Stability against breakup of charges (−1, −1, +3, −1) of masses (3, 2, 1, 1)

Four point charges move in continuous three-dimensional space, with H = Σ pᵢ²/2mᵢ + Σᵢ<ⱼ qᵢqⱼ/rᵢⱼ and ħ = 1. Particles 1 to 4 have charges −1, −1, +3, −1 and masses 3, 2, 1, 1. E is the bottom of the spectrum, at zero total momentum. Labels such as 13 name groups of particles. Is there a bound state, and by how much?

All bounds are rounded outwards (lower ones down, upper ones up). Percentages come from the printed numbers and, except the first trial function's, are rounded down.

By the HVZ theorem the continuum starts at the lowest breakup into two fragments. A trial energy proves binding only against lower bounds on those. A fragment with no attraction counts as 0, and a pair with attraction −g/r and ν = 1/mᵢ + 1/mⱼ has −g²/(2ν). Triples are bounded below by a verified local energy (Barta) or by their pairs. Upper bounds come from Gaussians or from their own breakups. Rounded outwards:
13: g = 3, ν = 4/3, energy −3.375
23: g = 3, ν = 1.5, energy −3
34: g = 3, ν = 2, energy −2.25
123: [−5.5636, −5.5538], at least 64% below its pair 13
134: [−4.8402, −4.8300], at least 43% below its pair 13
234: [−4.4580, −4.4480], at least 48% below its pair 23

The breakups are:
fragments | their charges | energy
123 + 4 | +1, −1 | [−5.5636, −5.5538]
134 + 2 | +1, −1 | [−4.8402, −4.8300]
234 + 1 | +1, −1 | [−4.4580, −4.4480]
13 + 24 | +2, −2 | −3.375
14 + 23 | −2, +2 | −3
12 + 34 | −2, +2 | −2.25
124 + 3 | −3, +3 | 0
The lowest is 123 + 4. If the lowest breakup has oppositely charged fragments, their 1/r tail binds them. Here every breakup is of that type. So the system is bound whatever a trial function gives.

A first trial function is exp(−Σ aᵢⱼrᵢⱼ²), with a₁₃ = 1.2, a₂₃ = 0.77, a₃₄ = 0.13 and the rest zero. Its kinetic energy is (3/2)Σaν ≈ (3/2)(1.2 × 4/3 + 0.77 × 1.5 + 0.13 × 2) ≈ 4.52. Each ⟨1/r⟩ is √(8/(πΩ)), where Ω is the pair's resistance in a network of conductances aᵢⱼ: Ω₁₂ = 2.132, Ω₁₃ = 0.8333, Ω₁₄ = 8.526, Ω₂₃ = 1.299, Ω₂₄ = 8.991, Ω₃₄ = 7.692. The potential energy is 1.093 − 3 × 1.748 + 0.5465 − 3 × 1.400 + 0.5322 − 3 × 0.5754 ≈ −9.00. The total, about −4.48, is 19% short of −5.5636.

Sums of such Gaussians, with every aᵢⱼ locally optimized as a random search adds terms, under a growing cap on their widths, give in ball arithmetic the upper bounds U. Margins are relative, and rounded down.
Gaussians | U | margin below −5.5636 | below −5.5538 (no proof) | seconds
1 | −4.98 | −10.5% | −10.4% | 0.02
3 | −5.72 | 2.81% | 2.99% | 0.07
8 | −6.00 | 7.84% | 8.03% | 0.2
20 | −6.0893 | 9.44% | 9.64% | 0.8
60 | −6.1118 | 9.85% | 10.0% | 2.5
200 | −6.1135 | 9.88% | 10.0% | 11

U first passes −5.5636 with three Gaussians. The system is bound, by at least 0.549. A separate splitting of H into triples gives E ≥ −6.288, so the binding energy is at most 0.735.

In the last trial state (⟨1/r⟩ is rounded so as to raise the energy, and ⟨r⟩ is uncertified):
pairs | qᵢqⱼ | ⟨1/r⟩ | ⟨r⟩ | ⟨r⟩ of the pair alone
12 | +1 | 1.3962 | 0.943 | –
13 | −3 | 2.1906 | 0.687 | 0.667
14 | +1 | 0.89880 | 1.55 | –
23 | −3 | 1.8644 | 0.811 | 0.750
24 | +1 | 0.83551 | 1.63 | –
34 | −3 | 1.0641 | 1.47 | 1.00